Onsager's lower bound for Gd²⁵⁺

Gd²⁵⁺ (yttrium-like gadolinium) has 39 electrons and a fixed nucleus, with H = Σᵢ(−½∇ᵢ² − 64/rᵢ) + W (continuum, nonrelativistic, atomic units), where W sums 1/rᵢⱼ over 741 pairs. Bound its lowest energy E by replacing W with a one-electron potential.

Bounds are rounded outwards (lower ones down, upper ones up). Gaps and percentages come from the printed numbers.

The Hartree–Fock determinant [Kr] 4d³ ⁴F gives E ≤ −10535. Its repulsion, 2739, is a spherical Hartree energy of 2947 less X = 208 for exchange and self-interaction. Dropping W leaves hydrogenic shells with 2, 8, 18 and 11 electrons, so E ≥ −64²(2/2 + 8/8 + 18/18 + 11/32) = −13696.

Smear each electron into a unit cloud ∝ exp(−|x − xᵢ|²/s²). By Newton's theorem two clouds repel by at most 1/rᵢⱼ, and the 39 clouds minus any screening charge σ have positive Coulomb energy, a square that we drop. If σ is a sum of Gaussians with charges q and radii a,

W ≥ Σᵢu(rᵢ) − D,  u(r) = Σq erf(r/√(a² + s²))/r − 1/(√(2π)s),  D = ΣΣqq′/√(π(a² + a′²)).

The electrons are now independent, so E is at least the sum of the 39 lowest levels of −½∇² − 64/r + u, less D. One Gaussian, with q = 33.3, a = 0.17 and s = 0.056, makes u = 33.3 erf(r/√0.032036)/r − 1/(0.056√(2π)) and D = 33.3²/(0.17√(2π)) ≤ 2602.26. Sturm counts bound the levels from below, per electron: 1s² −1846.77, 2s² −329.20, 2p⁶ −323.89, 3s² −98.15, 3p⁶ −92.58, 3d¹⁰ −79.54, 4s² −50.10, 4p⁶ −47.82, 4d³ −43.13, so E ≥ −8358.97 − 2602.26 ≥ −10962.

Mean radii run from 0.024 to 0.54, so let each electron take, at each r, the allowed s that makes u largest. Each row refits the parameters (the first four rows start from the later ones), and its gap is measured from −10535.

Gaussians in σ | total charge | allowed widths | E ≥ | gap | gap/X | seconds
1 | 33.3 | 0.056 | −10962 | 427 | 2.05 | 1
4 | 38.99 | 0.049 | −10877 | 342 | 1.64 | 1
4 | 39 | 0.03, 0.085 | −10783 | 248 | 1.19 | 0.9
4 | 39.02 | 0.027, 0.061, 0.15 | −10758 | 223 | 1.07 | 1
1 | 32.7 | all | −10874 | 339 | 1.63 | 0.6
2 | 36.8 | all | −10747 | 212 | 1.02 | 0.8
3 | 38.6 | all | −10733 | 198 | 0.952 | 2
4 | 38.9 | all | −10731 | 196 | 0.942 | 3

Of the first row's gap, more Gaussians alone remove 20%, free widths alone 21%, and both 54%.

With the single width 0.049, (q, a) = (0.99, 0.052), (5.5, 0.07), (17.1, 0.17), (15.4, 0.43) gives D ≤ 2743.04 and, per electron, the lower bounds 1s² −1822.51, 2s² −321.11, 2p⁶ −312.32, 3s² −96.17, 3p⁶ −90.73, 3d¹⁰ −78.63, 4s² −44.01, 4p⁶ −41.71, 4d³ −37.12, so E ≥ −8133.82 − 2743.04 ≥ −10877.

The last row's (q, a) = (1.7, 0.023), (6.1, 0.066), (16.9, 0.18), (14.2, 0.45) gives D ≤ 2873.70 (the unrounded sum of self-energies near 50.1, 225, 633, 179 and cross terms near 167, 179, 60.5, 607, 215, 559). At a few radii, with one term for each Gaussian and the smeared electron's self-energy last, adding the terms as rounded:

r | best s | u(r) | screened charge 64 − ru
0.01 | 0.016 | 66 + 101 + 105 + 36 − 25 = 283 | 61.2
0.02 | 0.018 | 57 + 98 + 105 + 36 − 22 = 274 | 58.5
0.05 | 0.027 | 32.4 + 82.8 + 102.2 + 35.4 − 14.8 = 238.0 | 52.1
0.1 | 0.042 | 16.9 + 56.7 + 93.9 + 34.9 − 9.5 = 192.9 | 44.7
0.2 | 0.070 | 8.5 + 30.4 + 72.4 + 33.0 − 5.7 = 138.6 | 36.3
0.5 | 0.18 | 3.40 + 12.20 + 33.62 + 24.29 − 2.22 = 71.29 | 28.4
1 | 0.40 | 1.70 + 6.10 + 16.88 + 13.93 − 1.00 = 37.61 | 26.4

Its lowest levels, beside those of the bare nucleus:

subshell | electrons | −64²/2n² | level ≥ | running sum
1s | 2 | −2048 | −1779.98 | −3559.96
2s | 2 | −512 | −312.58 | −4185.12
2p | 6 | −512 | −300.12 | −5985.84
3s | 2 | −228 | −92.96 | −6171.76
3p | 6 | −228 | −87.29 | −6695.50
3d | 10 | −228 | −76.54 | −7460.90
4s | 2 | −128 | −39.10 | −7539.10
4p | 6 | −128 | −36.71 | −7759.36
4d | 3 | −128 | −32.39 | −7856.53

So E ≥ −7856.53 − 2873.70 ≥ −10731, and the gap of 196 is 1.9% of the upper bound's size and 7.2% of the repulsion. Deleting each Gaussian in turn, without refitting, costs 46, 260, 716 and 185.

Evaluating each step in the determinant splits the gap (uncertified):

source | first row | last row
smearing | 196 | 85
square: clouds about their spherical mean | 144 | 107
square: that mean minus σ | 75 | 1
the rest: orbital relaxation, mesh and rounding | 12 | 3

The hole energy, u minus the potential of σ, stands in for exchange. Per electron:

orbital | ⟨r⟩ | s there | exchange | hole energy | ratio
1s | 0.024 | 0.019 | −22.3 | −33.9 | 1.5
2s | 0.10 | 0.042 | −8.96 | −15.7 | 1.8
2p | 0.085 | 0.037 | −8.88 | −17.4 | 2.0
3s | 0.26 | 0.088 | −4.31 | −7.79 | 1.8
3p | 0.25 | 0.085 | −4.16 | −8.18 | 2.0
3d | 0.22 | 0.076 | −3.92 | −8.58 | 2.2
4s | 0.54 | 0.19 | −1.91 | −3.76 | 2.0
4p | 0.54 | 0.19 | −1.70 | −3.78 | 2.2
4d | 0.54 | 0.19 | −1.67 | −3.75 | 2.2

Summed over the determinant's electrons, hole energies overshoot exchange by 23, 65, 78 and 22 in shells n = 1, 2, 3 and 4. The gap is 6.2 times the 4d orbital's binding energy, 31.4, far too coarse for ionization energies.